A wire network of eight cells at flux 3/8 per square

· · 1 · · ·
2 3 3 4 · ·
· 3 5 6 7 8
3 3 · · · ·

Equal digits mark the unit squares of one cell, and thin wires follow the cells' outlines. With f = 3/8 flux quanta per square, bound the lowest eigenvalue λ of (−i d/ds − a)², where a is the vector potential along a wire and junctions are Kirchhoff. In a superconductor, λ sets the Little–Parks shift of Tc.

Bounds are rounded outwards (lower ones down, upper ones up). Percentages come from the printed bounds.

From the picture's lower left corner, the junctions are at A(1, 3), B(2, 3), C(3, 3), D(1, 2), E(3, 2), F(4, 2), G(5, 2), H(2, 1), I(3, 1), J(4, 1), K(5, 1). A ring of length P whose flux is δ from an integer costs at least (2πδ/P)². Share out each wire's kinetic energy among rings:

cells enclosed | wires | P | flux | level | share | share×level ≥
1 | BC BC′ | 4 | 3/8 | 9π²/256 | 1/4 | 0.0867
2 | AD AD′ | 4 | 3/8 | 9π²/256 | 1/4 | 0.0867
7 | FG FJ GK JK | 4 | 3/8 | 9π²/256 | 1/4 | 0.0867
1, 2, 3 | AB AD′ BC′ CE DH EH | 16 | 21/8 | 9π²/4096 | 1/4 | 0.0054
2, 3, 5 | AB AD′ BC CE DH EI HI | 14 | 21/8 | 9π²/3136 | 1/2 | 0.0141
3, 4, 5 | AB AD BC CF DH EF EI HI | 14 | 21/8 | 9π²/3136 | 1/4 | 0.0070
4, 6, 7, 8 | CE CF EI FG GK′ IJ JK | 10 | 3/2 | π²/100 | 1/4 | 0.0246
5, 6, 7, 8 | EF EH FG GK′ HI IJ JK | 10 | 3/2 | π²/100 | 1/4 | 0.0246

No wire's shares may exceed 1 in all, and each wire collects share×level from every ring through it. The phase θ is for later.

wire | cells beside it | ℓ | θ = 2πf∫x dy | share used | cost per probability
AB | 3 | 1 | 0 | 1 | 0.0054 + 0.0141 + 0.0070 = 0.0265
AD | 2, 3 | 1 | −3π/4 | 1/2 | 0.0867 + 0.0070 = 0.0937
AD′ | 2 | 3 | 0 | 1 | 0.0867 + 0.0054 + 0.0141 = 0.1062
BC | 1, 3 | 1 | 0 | 1 | 0.0867 + 0.0141 + 0.0070 = 0.1078
BC′ | 1 | 3 | −3π/4 | 1/2 | 0.0867 + 0.0054 = 0.0921
CE | 3, 4 | 1 | −9π/4 | 1 | 0.0054 + 0.0141 + 0.0246 = 0.0441
CF | 4 | 2 | −3π | 1/2 | 0.0070 + 0.0246 = 0.0316
DH | 3 | 6 | 3π/4 | 1 | 0.0054 + 0.0141 + 0.0070 = 0.0265
EF | 4, 6 | 1 | 0 | 1/2 | 0.0070 + 0.0246 = 0.0316
EH | 3, 5 | 2 | −3π/2 | 1/2 | 0.0054 + 0.0246 = 0.0300
EI | 5, 6 | 1 | −9π/4 | 1 | 0.0141 + 0.0070 + 0.0246 = 0.0457
FG | 7 | 1 | 0 | 3/4 | 0.0867 + 0.0246 + 0.0246 = 0.1359
FJ | 6, 7 | 1 | −3π | 1/4 | 0.0867
GK | 7, 8 | 1 | −15π/4 | 1/4 | 0.0867
GK′ | 8 | 3 | −9π/2 | 1/2 | 0.0246 + 0.0246 = 0.0492
HI | 5 | 1 | 0 | 1 | 0.0141 + 0.0070 + 0.0246 = 0.0457
IJ | 6 | 1 | 0 | 1/2 | 0.0246 + 0.0246 = 0.0492
JK | 7 | 1 | 0 | 3/4 | 0.0867 + 0.0246 + 0.0246 = 0.1359

The cheapest wire bounds the whole, so λ ≥ 0.0265, set by AB and DH. From above, London's trial state has constant modulus. If its phase winds (0, 0, 2, 0, 0, 1, 0, 0) times around the cells, its loop currents 2πj obey Kirchhoff's equations, with lengths as resistances and winding − flux as the source:

4j₁ − j₃ = −3/8
4j₂ − j₃ = −3/8
−j₁ − j₂ + 12j₃ − j₄ − 2j₅ = 2 − 15/8
−j₃ + 4j₄ − j₆ = −3/8
−2j₃ + 4j₅ − j₆ = −3/8
−j₄ − j₅ + 4j₆ − j₇ = 1 − 3/8
−j₆ + 4j₇ − j₈ = −3/8
−j₇ + 4j₈ = −3/8

Thus j ≈ (−0.1005, −0.1005, −0.0269, −0.0779, −0.0846, 0.0904, −0.1009, −0.1190), and Σj×(right side) ≈ 0.2719. Times 4π², over the total length 31, this gives λ ≤ 0.3463. The windings (0, 0, 2, 0, 0, 1, 0, 1) give the next-lowest value, 0.3846.

Solving on each wire gives an exact count. The levels below k² number Σ⌊kℓ/π⌋ plus the negative pivots of the Hermitian matrix with diagonal Σ cot kℓ and off-diagonals −Σexp(iθ)/sin kℓ.

Here every kℓ is below π, so only the pivots count.

k | pivots, A to K | count
0.3729 | 5.60, 4.25, 5.63, 1.16, 7.36, 7.64, 4.61, 1.00, 1.34, 1.49, 0.348 | 0
0.373 | 5.60, 4.25, 5.63, 1.16, 7.36, 7.64, 4.61, 0.999, 1.31, 1.37, −0.035 | 1

The count gives 0.139054 ≤ λ ≤ 0.139129. The rings reach 19% of that upper bound, and London's exceeds it by 149%.

The three methods at this and other fields:

flux f | rings' bound, best shares | λ | London's bound | windings
1/20 | 0.0124 | 0.0218 to 0.0219 | 0.0227 | (0, 0, 0, 0, 0, 0, 0, 0)
1/10 | 0.0243 | 0.0468 to 0.0469 | 0.0485 | (0, 0, 1, 0, 0, 0, 0, 0)
1/5 | 0.0310 | 0.0904 to 0.0905 | 0.153 | (0, 0, 1, 0, 0, 0, 0, 0)
3/10 | 0.0554 | 0.124 to 0.125 | 0.278 | (0, 0, 2, 0, 0, 1, 0, 0)
3/8 | 0.0278 | 0.139054 to 0.139129 | 0.347 | (0, 0, 2, 0, 0, 1, 0, 0)
2/5 | 0.0409 | 0.143 to 0.144 | 0.392 | (0, 0, 2, 0, 0, 1, 0, 0)
1/2 | 0.0647 | 0.148 to 0.149 | 0.456 | (0, 0, 3, 0, 0, 1, 0, 1)